⁶⁸Ga in the p3/2–f5/2–p1/2 shell model with a contact force

⁶⁸Ga is modelled as three protons and nine neutrons outside an inert ⁵⁶Ni core, in the finite basis of the orbits 1p3/2, 0f5/2 and 1p1/2 at ε = 0, 0.8 and 1.1 MeV. They interact only through the contact force −C b³ δ(r₁ − r₂), for oscillator orbitals of length b, with C = 50 MeV. Bound the ground-state energy E, the lowest of 6,116 levels.

After allowing for any numerical error, bounds are rounded outwards (lower ones down, upper ones up). Gaps come from the printed numbers, and each set of other percentages is rounded to sum to 100%, counting any unlisted rest.

Diagonal elements of the interaction V, in MeV:
p3/2–p3/2, J = 0…3: −1.80, −1.08, −0.36, −1.08
p3/2–f5/2, J = 1…4: −1.23, −0.49, −0.25, −0.49 (T = 0) and 0, −0.12, 0, −0.39 (T = 1)
p3/2–p1/2, J = 1, 2: −1.80, −1.08 (T = 0) and 0, −0.72 (T = 1)
f5/2–f5/2, J = 0…5: −1.82, −0.99, −0.42, −0.56, −0.17, −0.87
f5/2–p1/2, J = 2, 3: −0.27, −0.68 (T = 0) and −0.41, 0 (T = 1)
p1/2–p1/2, J = 0, 1: −0.90, −0.90
Between J = 0 pairs in p3/2, f5/2, p1/2, V ≈ [−1.80, −0.84, −1.27; −0.84, −1.82, −0.59; −1.27, −0.59, −0.90].

Average over all determinants of protons (p3/2)³, neutrons (p3/2)⁴ (f5/2)⁵. Pair counts times means of the unrounded V, isospin 0 then 1, are 7.5·(−1.08038) + 13.5·(−0.60021) for p3/2–p3/2, 7.5·(−0.51341) + 27.5·(−0.17114) for p3/2–f5/2 and 10·(−0.36480) for f5/2–f5/2. With Σε = 4, this centroid gives E ≤ −24.41.

H is the sum over 66 pairs of V + (ε₁ + ε₂)/11, whose lowest eigenvalues, with their (J, T), are at least −3.291 (0, 1), −2.782 (1, 0), −1.562 (1, 0) and −1.163 (2, 1). So E ≥ 66·(−3.291) ≥ −217.21. By Yang's bound one pair state holds at most 12·14/(2·24) = 7/2 pairs, so filling the multiplets gives E ≥ (21/2)·(−3.291) + (21/2)·(−2.782) + (21/2)·(−1.562) + (69/2)·(−1.163) ≥ −120.30.

Minimizing ⟨H⟩ over two-body density matrices that obey necessary conditions gives a lower bound. Coupled to good angular momentum, the matrix has 63 entries, with ⟨T²⟩ ≥ 12. D, Q and G require ⟨O†O⟩ ≥ 0 for O = aa, a†a† and a†a, and T1 and T2 require ⟨O†O + OO†⟩ ≥ 0 for a†a†a† and a†a†a, in blocks labelled by the rank and isospin of O. Where a row's optimum clearly violates a block not yet imposed, one is named. The last row gives up isospin averaging, to fix exactly Z = 3 valence protons.
conditions | blocks, largest size | E ≥ | gap | violated eigenvalue | time
D | 10, 5 | −217.20 | 3030% | G(1, 0): −7.4 | 20 ms
DQ | 20, 5 | −210.10 | 2914% | G(1, 0): −5.0 | 30 ms
DG | 22, 8 | −39.06 | 138% | Q(1, 0): −0.074 | 50 ms
DQG | 32, 8 | −38.98 | 137% | T2(1/2, 1/2): −0.19 | 60 ms
+T1 | 45, 22 | −36.92 | 103% | T2(3/2, 1/2): −0.085 | 0.1 s
+T2 | 60, 66 | −36.02 | 88% | – | 0.9 s
+sharp Z | 64, 130 | −32.82 | 37% | – | 11 s
From above, Hartree–Fock (0.3 s) gives −29.57 and diagonalization (6,116 states, 0.4 s) gives −30.57. So −32.82 ≤ E ≤ −30.57 MeV, with the lower bound from the +sharp Z row, whose own certificate isn't printed. Gaps to that upper bound are shares of 6.16 MeV, the trial state's gain below the centroid.

In the trial state, the DQG certificate's squares make up its gap of 8.41 MeV (G 83%, D 11%, Q 6%). Of its 12 G blocks, these matter most. Listed, from unrounded values, are the lowest eigenvalue at the DQ optimum, the MeV lost if the block is dropped, its squares' value in the trial state, and the main transitions in its leading square (where that is well determined).
block | eigenvalue | loss | value | transitions
(1, 0) | −5.00 | 8.9 | 1.79 | 73% f5/2→f5/2, 13% p1/2→p1/2, 5% p3/2→p1/2
(3, 0) | −5.00 | 2.9 | 0.80 | 83% f5/2→f5/2, 11% f5/2→p1/2
(1, 1) | −1.33 | 2.9 | 2.87 | 32% p3/2→p3/2, 23% f5/2→f5/2, 21% p1/2→p3/2
(2, 0) | −5.00 | 2.8 | 0.56 | 50% f5/2→p1/2, 26% f5/2→p3/2, 11% p1/2→f5/2
(4, 0) | −5.00 | 0.80 | 0.48 | 80% f5/2→p3/2, 15% p3/2→f5/2, 5% f5/2→f5/2
(2, 1) | −1.33 | 0.035 | 0.44 | 26% p1/2→p3/2, 24% p3/2→p3/2, 18% f5/2→f5/2
(0, 0) | 6.00 | 0.0056 | 0.04 | –

The orbits' occupations (uncertified), and the number of pairs in the fullest J = 0 isotriplet, with I the total spin:
optimum | p3/2 | f5/2 | p1/2 | pairs | ⟨I²⟩
DQ | 4.00 | 6.00 | 2.00 | 66.00 | −690.0
DQG | 5.87 | 3.23 | 2.90 | 2.76 | 0.5
+T1 | 6.11 | 3.11 | 2.78 | 2.89 | 0.1
+T2 | 6.72 | 2.05 | 3.24 | 2.48 | 0.3
Hartree–Fock | 6.81 | 3.01 | 2.18 | 2.12 | 12.7
diagonalization | 6.65 | 3.18 | 2.17 | 2.18 | 2.0

With ⟨H⟩ ≤ −30.57 added, the last rung proves that the lowest state has, on average, 4.23 to 6.98 nucleons in p3/2, 2.99 to 5.66 in f5/2 and 0.74 to 3.65 in p1/2.